A one-dimensional mixture of two Bose gases with contact repulsion

Spinless particles fill an infinite line, with ħ = 1, total density 1 and pair potentials λc δ(x − x′). We bound the ground-state energy per particle, E, at λ = 0.02, 0.2, 0.5 and 5.

Species | Density | Mass | c with A | c with B
A (boson) | 0.3 | 1 | 4 | 2
B (boson) | 0.7 | 1 | 2 | 5

Bounds on E and e(γ) are rounded outwards (lower ones down, upper ones up). Gaps come from the printed numbers.

A Lieb–Liniger gas of density n, inverse mass μ and coupling g has the energy density μn³e(γ)/2, with γ = g/(μn). Here e rises from γ at weak coupling to π²/3, and is enclosed from its integral equation, at the unrounded γ. The lowest state of any symmetry is bosonic, so this is a lower bound for any set of species that share μ and g. Split H into such pieces, where the μ's of those that hold a species add to at most its 1/mass, and the g's of those that hold a pair to at most its λc. The pieces' energies add to a lower bound.

λ | Piece | n | μ | g | γ | e(γ) ≥ | Energy
0.02 | AB | 1 | 0.46 | 0.04 | 0.0870 | 0.07656 | 0.017609
0.02 | A | 0.3 | 0.54 | 0.04 | 0.247 | 0.1987 | 0.001449
0.02 | B | 0.7 | 0.54 | 0.06 | 0.159 | 0.1335 | 0.012363
So E ≥ 0.03142.
0.2 | AB | 1 | 0.48 | 0.4 | 0.833 | 0.5547 | 0.13313
0.2 | A | 0.3 | 0.52 | 0.4 | 2.56 | 1.230 | 0.00863
0.2 | B | 0.7 | 0.52 | 0.6 | 1.65 | 0.9212 | 0.08215
So E ≥ 0.2239.
0.5 | AB | 1 | 0.53 | 1 | 1.89 | 1.010 | 0.2677
0.5 | A | 0.3 | 0.47 | 1 | 7.09 | 2.052 | 0.0130
0.5 | B | 0.7 | 0.47 | 1.5 | 4.56 | 1.692 | 0.1364
So E ≥ 0.417.
5 | AB | 1 | 1 | 10 | 10.0 | 2.310 | 1.1550
So E ≥ 1.155. Unused coupling: AA 10, BB 15.

From above, a group of species shares one Lieb–Liniger wavefunction, with μ averaged over its particles and g over its pairs. Groups that overlap are independent, and add the mean field λc n n′ for each two of their species.

λ | Group | n | μ | g | γ | e(γ) ≤ | Energy
0.02 | A | 0.3 | 1 | 0.08 | 0.267 | 0.2129 | 0.002874
0.02 | B | 0.7 | 1 | 0.1 | 0.143 | 0.1213 | 0.020803
Mean field adds 0.008400, so E ≤ 0.03208.
0.2 | A | 0.3 | 1 | 0.8 | 2.67 | 1.261 | 0.01702
0.2 | B | 0.7 | 1 | 1 | 1.43 | 0.8329 | 0.14284
Mean field adds 0.08400, so E ≤ 0.2439.
0.5 | A | 0.3 | 1 | 2 | 6.67 | 2.004 | 0.0271
0.5 | B | 0.7 | 1 | 2.5 | 3.57 | 1.492 | 0.2559
Mean field adds 0.2100, so E ≤ 0.493.
5 | AB | 1 | 1 | 18.25 | 18.3 | 2.679 | 1.3395
So E ≤ 1.340.

Method | λ = 0.02 | λ = 0.2 | λ = 0.5 | λ = 5
E ≥, pieces of one species (0.02 s per λ) | 0.02366 | 0.1598 | 0.282 | 0.548
E ≥, pieces of up to two species (0.02 s) | 0.03142 | 0.2239 | 0.417 | 1.155
E ≤, all independent | 0.03208 | 0.2439 | 0.493 | 2.649
E ≤, one group | 0.03249 | 0.2497 | 0.494 | 1.340
E ≤, all apart | 0.04106 | 0.3037 | 0.581 | 1.397
E ≤, best grouping | 0.03208 | 0.2439 | 0.493 | 1.340
best gap/upper bound | 2.1% | 8.2% | 15% | 14%